Exactly solvable pieces for the SU(4) Heisenberg model on the bilayer prismatic pentagonal lattice, J = (1, 1, 1, 1, 1)

SU(4) spins, each with four colours, sit on the infinite bilayer prismatic pentagonal lattice. Its 2D cell has six sites (A1, A2, B1 to B4), and B3(−1,0) is B3 shifted by (−1,0) cells. Each cell's 13 bonds form five symmetry classes:
class 1, J₁ = 1: B1–B3, B1–B3(−1,0), B2–B4, B2–B4(−1,0) (in a layer, making chains)
class 2, J₂ = 1: A1–B2, A1–B4(0,−1), A2–B1, A2–B3(0,−1) (in a layer, making three-site paths)
class 3, J₃ = 1: A1–A1(1,0), A2–A2(1,0) (in a layer, making chains)
class 4, J₄ = 1: B1–B2, B3–B4 (rungs, making dimers)
class 5, J₅ = 1: A1–A2 (rungs, making dimers)
H = Σ J Pᵢⱼ counts each bond once, and Pᵢⱼ swaps two sites' colours. Bound the ground-state energy per site, e.

Decimal bounds are rounded outwards (lower ones down, upper ones up). Gaps and percentages come from the printed numbers.

Let pₖ be the mean of ⟨P⟩ over class k. The classes have 2/3, 2/3, 1/3, 1/3 and 1/6 bonds per site, so e = (2/3)p₁ + (2/3)p₂ + (1/3)p₃ + (1/3)p₄ + (1/6)p₅. An operator inequality on a small piece, averaged over its symmetry copies, constrains p₁, p₂, p₃, p₄ and p₅ in any state. Minimizing e under such constraints gives a lower bound. A piece's sites are numbered as listed. The sum C of all swaps within a set equals Σ (column − row) over the boxes of its Young diagram, which has at most four rows, and subsets' diagrams combine by the Littlewood–Richardson rule. Diagrams are given by row lengths, in the order of the C terms.

Single bonds allow −1 ≤ p₁, p₂, p₃, p₄, p₅ ≤ 1, so e ≥ −13/6, with the optimum p = (−1, −1, −1, −1, −1).

Stars.
(a) On the four-arm star {B1, A2, B2, B3, B3(−1,0)}, P₁₂+P₁₃+P₁₄+P₁₅ = C(1…5) − C(2…5) has minimum −3, at [2,1³] [2,1,1] (C = −5, −2), and next −2, for example at [2,2,1] [2,2] (C = −2, 0). Its bonds 1–4, 1–5 (class 1), 1–2 (class 2) and 1–3 (class 4) give 2p₁ + p₂ + p₄ ≥ −3, which the last optimum's −4 violates.
(b) On the five-arm star {A1, A2, B2, A1(1,0), A1(−1,0), B4(0,−1)}, P₁₂+P₁₃+P₁₄+P₁₅+P₁₆ = C(1…6) − C(2…6) has minimum −3, at [2,2,1,1] [2,2,1] (C = −5, −2) and [3,1³] [3,1,1] (C = −3, 0), and next −2, for example at [3,2,1] [3,2] (C = 0, 2). Its bonds 1–3, 1–6 (class 2), 1–4, 1–5 (class 3) and 1–2 (class 5) give 2p₂ + 2p₃ + p₅ ≥ −3, which the last optimum's −5 violates.
By (a) and (b), e = (1/3)(2p₁ + p₂ + p₄) + (1/6)(2p₂ + 2p₃ + p₅) ≥ −1 − 1/2 = −3/2, now at p = (−1/2, −1, 0, −1, −1).

Complete multipartite pieces gain nothing, as p = (−1/2, −1, 0, −1, −1) still satisfies all 3 inequalities kept for these pieces, which aren't listed here.

Trial states give upper bounds.
A group of n sites, antisymmetrized in n colours, has P = −1 inside. Between groups of n and m sites with s colours in common, ⟨P⟩ = s/(nm).
Colour {A1, A2, A2(1,0)} with 1,2,3, {B1, B2, B3} with 1,3,4, {B4, A1(0,1), B2(1,0)} with 1,2,4 and {B1(0,1), B3(0,1), B4(0,1)} with 2,3,4, and repeat by (2,0) and (1,−1). Then p₁ = (3 × (−1) + 5 × 2/9)/8 = −17/72, p₂ = (−1 + 6 × 2/9 + 1/3)/8 = 1/12, p₃ = (−1 + 2 × 2/9 + 1/3)/4 = −1/18, p₄ = (2 × (−1) + 2 × 2/9)/4 = −7/18 and p₅ = (−1 + 2/9)/2 = −7/18, so e ≤ −17/54 < −0.3148.
Colour {A1, A2, B3(0,−1), B4(0,−1)} with 1,2,3,4, {B1, B2, B3, B4} with 1,2,3,4 and {A1(0,1), A2(0,1), B1(0,1), B2(0,1)} with 1,2,3,4, and repeat by (2,0) and (1,−1). Then p₁ = (2 × (−1) + 6 × 1/4)/8 = −1/16, p₂ = (4 × (−1) + 4 × 1/4)/8 = −3/8, p₃ = 1/4, p₄ = −1 and p₅ = −1, so e ≤ −17/24 < −0.7083.
Random colours have e = 13/24, and the second state gains 5/4 on that.

Each row keeps the pieces above it, except in the last column. Gaps run from the exact fractions above to the −17/24 of the second state, relative to that gain.
pieces added | inequalities kept for these pieces (the strongest for each left side) | e ≥ | gap | e ≥ from these and single bonds
single bonds | 10 | −2.1667 | 117% | −2.1667
stars | 21 | −1.5000 | 63% | −1.5000
complete multipartite pieces | 3 | −1.5000 | 63% | −2.1667
Of the inequalities kept in all rows together, 22 aren't printed above, as no bound in the table needs them.

So −1.5000 ≤ e ≤ −0.7083. The second state leaves slack 3/2 in (a) and 7/4 in (b). Multiplied by 1/3 and 1/6, that is 63% and 37% of the gap of 19/24. With e ≤ −17/24, the inequalities above force p₁ ≤ 0.688.

Varying J₂ alone needs no new inequality. The bound is then a broken line:
J₂ | optimal p | e ≥
0 to 1 | (−1, 0, −1, −1, −1) | −3/2
1 to 2 | (−1/2, −1, 0, −1, −1) | −5/6 − (2/3)J₂